Building Bazley's bound for ¹A′, ³A′ and ³A″ in BeHeH⁵⁺ (isosceles triangle with apex angle 120°, R = 2 bohr)

Two electrons move in the continuum around fixed nuclei: Be and He are each a distance R from H, at an angle of 120°, where R = 2. In atomic units Ĥ = h₁ + h₂ + 1/r₁₂, with h = −∇²/2 − 4/r_Be − 1/r_H − 2/r_He. Energies omit the nuclear repulsion, 2/2 + 4/2 + 8/3.464 ≈ 5.309. The point group is Cs, with Be at (1.25, 0, 0), H at (−0.59, −0.79, 0) and He at (−2.20, 0.40, 0). In each of the sectors ¹A′ (totally symmetric), ³A′ and ³A″ (transforming like z), the levels are E₀ ≤ E₁ ≤ …, with each multiplet counted once. Which configurations carry the lower bound on E₀?

Bounds are rounded outwards (lower ones down, upper ones up). Gaps and percentages come from the printed numbers.

The states of h below −1.34 are counted by the eigenvalues above 1 of its Birman–Schwinger kernel. Expanding that in 1950 Sturmians, with a bound on the rest, shows that eigenvalue number 22 is at most 0.98, so there are only 21: 15×a′ + 6×a″. Gaussian orbitals |i⟩ approximate those, and 7×a′ + 2×a″ more, marked °, allow for correlation. Bounds on their residuals prove h ≥ Σ eᵢ|i⟩⟨i| − 1.34(1 − P), where P projects on all 30. These are the main ones used below, with their radius about the centre of charge, their mean inverse distance from each kind of centre (which shows where they sit) and their e:

orbital | √⟨r²⟩ | ⟨1/r_Be⟩ | ⟨1/r_H⟩ | ⟨1/r_He⟩ | e
1a′ | 1.31 | 4.00 | 0.50 | 0.29 | −9.090
2a′ | 1.92 | 0.45 | 0.77 | 1.39 | −3.789
3a′ | 1.72 | 0.70 | 0.81 | 1.01 | −3.482
4a′ | 1.68 | 0.99 | 0.50 | 0.32 | −3.063
1a″ | 1.7 | 1.00 | 0.50 | 0.30 | −3.049
5a′ | 2.3 | 1.04 | 0.37 | 0.24 | −2.845
6a′ | 1.8 | 0.69 | 1.02 | 0.54 | −2.527
2a″ | 2.2 | 0.47 | 0.57 | 0.50 | −2.184
7a′ | 2.1 | 0.54 | 0.54 | 0.61 | −2.121
8a′ | 2.7 | 0.44 | 0.49 | 0.38 | −1.899
5a″ | 3.1 | 0.47 | 0.34 | 0.33 | −1.620
13a′ | 3.9 | 0.50 | 0.26 | 0.19 | −1.500
7a″° | 1.9 | 1.88 | 0.46 | 0.28 | −0.877
8a″° | 2.1 | 0.99 | 0.52 | 0.30 | −0.609
22a′° | 2.2 | 3.44 | 0.44 | 0.26 | 0.037

Without repulsion a configuration has its bare energy, the sum of its e. A state with an electron outside P is only known to lie above −9.090 − 1.34 = −10.430, a ceiling on every bound from these orbitals. Bazley's projection restores part of the repulsion: by Cauchy–Schwarz, 1/r₁₂ is at least the operator that is (Q r₁₂ Q)⁻¹ on a set Q of configurations and 0 elsewhere, so that replacement lowers every level. A bound is set either by an eigenvalue of the matrix inside Q or by something left outside. Q starts from the lowest configuration. Each later step adds the lowest one outside if that holds the bound down, and otherwise the one that gains most at that step. The first few give a certificate: with their bare energies D on a diagonal and a rounded matrix M ≥ Q r₁₂ Q, completing squares in D + M⁻¹ − x leaves as many negative ones as there are eigenvalues below x. That is done with the exact M⁻¹ and shown rounded, without terms under 0.0005, and rounding M and x can leave it a little below the table's row for the same configurations. The conclusions use each table's last row, and not these short certificates.

¹A′ has 22·23/2 (a′⊗a′) + 8·9/2 (a″⊗a″) = 289 configurations. From above, 128 correlated Gaussians give −15.8149, which leaves 2.3651 to recover from bare (1a′)².

added to Q | its bare energy | bound set by | E₀ ≥ | recovered
(1a′)² | −9.090 − 9.090 = −18.180 | Q's matrix | −16.351 | 77.3%
1a′ 22a′° | −9.090 + 0.037 = −9.053 | Q's matrix | −16.315 | 78.9%
1a′ 5a′ | −9.090 − 2.845 = −11.935 | Q's matrix | −16.264 | 81.0%
1a′ 13a′ | −9.090 − 1.500 = −10.590 | Q's matrix | −16.229 | 82.5%
1a′ 3a′ | −9.090 − 3.482 = −12.572 | Q's matrix | −16.221 | 82.8%
1a′ 6a′ | −9.090 − 2.527 = −11.617 | Q's matrix | −16.213 | 83.2%
1a′ 2a′ | −9.090 − 3.789 = −12.879 | Q's matrix | −16.205 | 83.5%
all 289 |  | Q's matrix | −16.054 | 89.9%

For the first three, with x = −16.27:

rows of M | rows of M⁻¹, to four decimals | diagonal of D + M⁻¹ − x
0.548  −0.116  −0.124 | 1.9277  0.2501  0.2206 | 0.0177
−0.116  1.128  −0.265 | 0.2501  0.9607  0.2064 | 8.1777
−0.124  −0.265  1.384 | 0.2206  0.2064  0.7818 | 5.1168

The quadratic form is about 8.178(v₂ + 0.031v₁ + 0.025v₃)² + 5.112(v₃ + 0.042v₁)² + 0.0010v₁². Outside Q nothing is below 1a′ 2a′ at −12.879, so E₀ ≥ −16.27, against the table's −16.264.

³A′ has 22·21/2 (a′⊗a′) + 8·7/2 (a″⊗a″) = 259 configurations. From above, 256 correlated Gaussians give −12.5056, which leaves 0.3734 to recover from bare 1a′ 2a′.

added to Q | its bare energy | bound set by | E₀ ≥ | recovered
1a′ 2a′ | −9.090 − 3.789 = −12.879 | 1a′ 3a′ | −12.572 | 82.2%
1a′ 3a′ | −9.090 − 3.482 = −12.572 | Q's matrix | −12.528 | 94.0%
1a′ 8a′ | −9.090 − 1.899 = −10.989 | Q's matrix | −12.527 | 94.3%
1a′ 7a′ | −9.090 − 2.121 = −11.211 | Q's matrix | −12.526 | 94.5%
2a′ 5a′ | −3.789 − 2.845 = −6.634 | Q's matrix | −12.525 | 94.8%
2a′ 3a′ | −3.789 − 3.482 = −7.271 | Q's matrix | −12.525 | 94.8%
1a′ 4a′ | −9.090 − 3.063 = −12.153 | Q's matrix | −12.525 | 94.8%
all 259 |  | Q's matrix | −12.522 | 95.6%

For the first three, with x = −12.528:

rows of M | rows of M⁻¹, to four decimals | diagonal of D + M⁻¹ − x
2.81  −0.85  −0.17 | 0.4054  0.1574  0.0319 | 0.0544
−0.85  2.22  −0.15 | 0.1574  0.5131  0.0358 | 0.4691
−0.17  −0.15  2.90 | 0.0319  0.0358  0.3485 | 1.8875

The quadratic form is about 1.888(v₃ + 0.017v₁ + 0.019v₂)² + 0.468(v₂ + 0.335v₁)² + 0.0014v₁². Outside Q nothing is below 1a′ 4a′ at −12.153, so E₀ ≥ −12.528, against the table's −12.527.

³A″ has 22·8 (a′⊗a″) = 176 configurations. From above, 256 correlated Gaussians give −11.3053, which leaves 0.8337 to recover from bare 1a′ 1a″.

added to Q | its bare energy | bound set by | E₀ ≥ | recovered
1a′ 1a″ | −9.090 − 3.049 = −12.139 | Q's matrix | −11.394 | 89.4%
1a′ 5a″ | −9.090 − 1.620 = −10.710 | Q's matrix | −11.381 | 90.9%
1a′ 7a″° | −9.090 − 0.877 = −9.967 | Q's matrix | −11.365 | 92.8%
1a′ 2a″ | −9.090 − 2.184 = −11.274 | Q's matrix | −11.360 | 93.4%
1a″ 5a′ | −3.049 − 2.845 = −5.894 | Q's matrix | −11.356 | 93.9%
5a′ 7a″° | −2.845 − 0.877 = −3.722 | Q's matrix | −11.355 | 94.0%
1a′ 8a″° | −9.090 − 0.609 = −9.699 | Q's matrix | −11.353 | 94.3%
all 176 |  | Q's matrix | −11.333 | 96.7%

For the first three, with x = −11.366:

rows of M | rows of M⁻¹, to four decimals | diagonal of D + M⁻¹ − x
1.343  −0.320  −0.188 | 0.7988  0.1229  0.1777 | 0.0258
−0.320  2.933  −0.590 | 0.1229  0.3955  0.2047 | 1.0515
−0.188  −0.590  1.253 | 0.1777  0.2047  0.9211 | 2.3201

The quadratic form is about 2.320(v₃ + 0.077v₁ + 0.088v₂)² + 1.033(v₂ + 0.104v₁)² + 0.0010v₁². Outside Q nothing is below 1a′ 2a″ at −11.274, so E₀ ≥ −11.366, against the table's −11.365.

Taking out of the full Q every configuration with an orbital of one symmetry lowers the bounds by:

orbitals | ¹A′ | ³A′ | ³A″
a′ | 2.126 (to bare (1a′)²) | 0.357 (to bare 1a′ 2a′) | 0.806 (to bare 1a′ 1a″)
a″ | 0.023 | under 0.001 | 0.806 (to bare 1a′ 1a″)

The full bounds took 23 s. In the vector that attains each (uncertified), the slack comes from the projected repulsion and from replacing h by e. Those two parts reach from the unrounded bound up to that vector's own true energy, and so need not add up to the gap to the Gaussians' upper bound. That gap is also given relative to the ionization energy (the ion's ground energy, from a separate trial function, less this level's upper bound: −9.079 + 15.814 = 6.735 for ¹A′, −9.079 + 12.505 = 3.426 for ³A′, −9.079 + 11.305 = 2.226 for ³A″).

sector | leading weights | true − projected repulsion | ⟨h₁ + h₂⟩ − bare | gap
¹A′ | (1a′)² 0.989, 1a′ 5a′ 0.0031, 1a′ 22a′° 0.0021 | 2.2681 − 2.0446 = 0.2235 | 0.0378 | 0.2391 (3.6%)
³A′ | 1a′ 2a′ 0.893, 1a′ 3a′ 0.105, 1a′ 4a′ 0.00055 | 0.3250 − 0.3238 = 0.0012 | 0.0152 | 0.0164 (0.48%)
³A″ | 1a′ 1a″ 0.928, 1a′ 2a″ 0.051, 1a′ 5a″ 0.013 | 0.7402 − 0.7261 = 0.0141 | 0.0268 | 0.0277 (1.2%)